How much charge puts SN²²⁺'s 5gγ level at −7.03125?

An electron in ℝ³ has H = −½Δ − λ(16/r_A + 7/r_B) in atomic units, with A and B fixed 0.4 apart. 5gγ is the lowest level with axial angular momentum 4. We enclose the coupling λ at which its energy is −7.03125.

Bounds are rounded outwards (lower ones down, upper ones up), and the denominator ⟨P·WP⟩ is rounded down. Gaps come from the printed bounds.

Put ξ = (r_A+r_B)/0.4, η = (r_B−r_A)/0.4 and ψ = (x+iy)⁴e^(−0.75ξ)P(ξ,η), with AB along z. Times 2r_Ar_B, the equation becomes LP = λWP, with W = 9.2ξ + 3.6η ≥ 5.6 and
LP = −(ξ²−1)(P_ξξ − 1.5P_ξ) − 10ξ(P_ξ − 0.75P) − (1−η²)(P_ηη − 0.5625P) + 10ηP_η.
L is symmetric for the weight [(ξ²−1)(1−η²)]⁴e^(−1.5ξ), under which ξ and η are independent, with ⟨ξ⟩ = 13317/2147, ⟨ξ²⟩ = 90927/2147, ⟨η²⟩ = 1/11, ⟨η⁴⟩ = 3/143, ⟨η⁶⟩ = 1/143 and ⟨η⁸⟩ = 7/2431.

λ is the lowest eigenvalue of this problem, and Temple's bound needs a floor ρ under the second. The values of 1/λ are the eigenvalues of the attraction relative to −½Δ + 7.03125. For one charge Z they are (4/15)Z times 1/5 (once), 1/6, 1/7, …, from hydrogen's levels at m = 4. By Weyl's inequality, the sum's second is at most A's second plus B's first. So 1/λ₂ ≤ (64/15)(1/6) + (28/15)(1/5), and ρ = 225/244 will do. Adding the two top ones already gives λ ≥ 75/92.

L acts as
L(1) = 0.5625 + 7.5ξ − 0.5625η²,
L(η) = 10.5625η + 7.5ξη − 0.5625η³,
L(η²) = −2 + 22.5625η² + 7.5ξη² − 0.5625η⁴,
so P = 10 + 3η + η² has LP = 3.625 + 75ξ + 31.6875η + 22.5ξη + 16.9375η² + 7.5ξη² − 1.6875η³ − 0.5625η⁴ and WP = 92ξ + 36η + 27.6ξη + 10.8η² + 9.2ξη² + 3.6η³.
Then ⟨P·LP⟩/⟨P·WP⟩ ≈ 4836.321/5878.127, the mean, is between 0.82276 and 0.82277, so λ ≤ 0.82277. The residual f = LP − 0.82WP is
3.625 − 0.44ξ + 2.1675η − 0.132ξη + 8.0815η² − 0.044ξη² − 4.6395η³ − 0.5625η⁴.
Averaged over η, f² is about 19.84 − 3.896ξ + 0.1987ξ², and its exact coefficients give ⟨f²⟩ ≤ 4.10. The variance is at most ⟨f²/W⟩/⟨P·WP⟩, and W ≥ 5.6 puts that under 4.10/(5.6×5878.127) ≤ 0.000125. Temple's bound, mean − variance/(ρ − mean), is λ ≥ 0.82276 − 0.000125/(225/244 − 0.82277) ≥ 0.8215.

Goerisch's device recovers what W ≥ 5.6 wastes: for any polynomial w, ⟨f²/W⟩ ≤ 2⟨fw⟩ − ⟨Ww²⟩ + ⟨(f−Ww)²⟩/5.6. From 0.733 at w = 0, the best w of degrees (0,1) in ξ and η gives 0.491 (λ ≥ 0.82191), (1,2) gives 0.151 (λ ≥ 0.82250), (1,4) gives 0.142 (λ ≥ 0.82251), (2,6) gives 0.107 (λ ≥ 0.82257) and (4,8) gives 0.0970 (λ ≥ 0.82259).

At w = 0, dropping any term but the 10 from 10 + 3η + η² leaves [0.795, 0.825] without 3η and [0.8209, 0.8228] without η².

Lehmann's method maximizes Temple's bound over all P of given degrees in ξ and η, still with ρ = 225/244. The small w has the same degrees as P, and the large w, which the gap refers to, one more in ξ and two more in η. Each row raises whichever degree turns out to help more.
degrees | λ ≥ (small w) | λ ≥ (large w) | λ ≤ | gap/λ | time
(0,0) | 0.7977 | 0.8208 | 0.8242 | 0.41% | 2 ms
(0,1) | 0.82151 | 0.82254 | 0.82279 | 0.030% | 3 ms
(1,1) | 0.82210 | 0.82264 | 0.82276 | 0.015% | 6 ms
(1,2) | 0.822648 | 0.822705 | 0.822730 | 0.0030% | 10 ms
(2,2) | 0.8227044 | 0.8227209 | 0.8227274 | 0.00079% | 20 ms
(3,2) | 0.8227154 | 0.8227246 | 0.8227272 | 0.00032% | 40 ms
(4,2) | 0.8227180 | 0.8227256 | 0.8227271 | 0.00018% | 70 ms
(4,3) | 0.82272577 | 0.82272643 | 0.82272692 | 6.0×10⁻⁵% | 0.1 s
(5,3) | 0.82272649 | 0.82272673 | 0.82272691 | 2.2×10⁻⁵% | 0.2 s

By scaling, charges 16 and 7 at the distance 0.4λ have the energy (−7.03125)/λ². By the virial theorem, distance times energy falls as they part, so SN²²⁺ at 0.4 has 5gγ below (−7.03125)/0.822727 ≤ −8.546.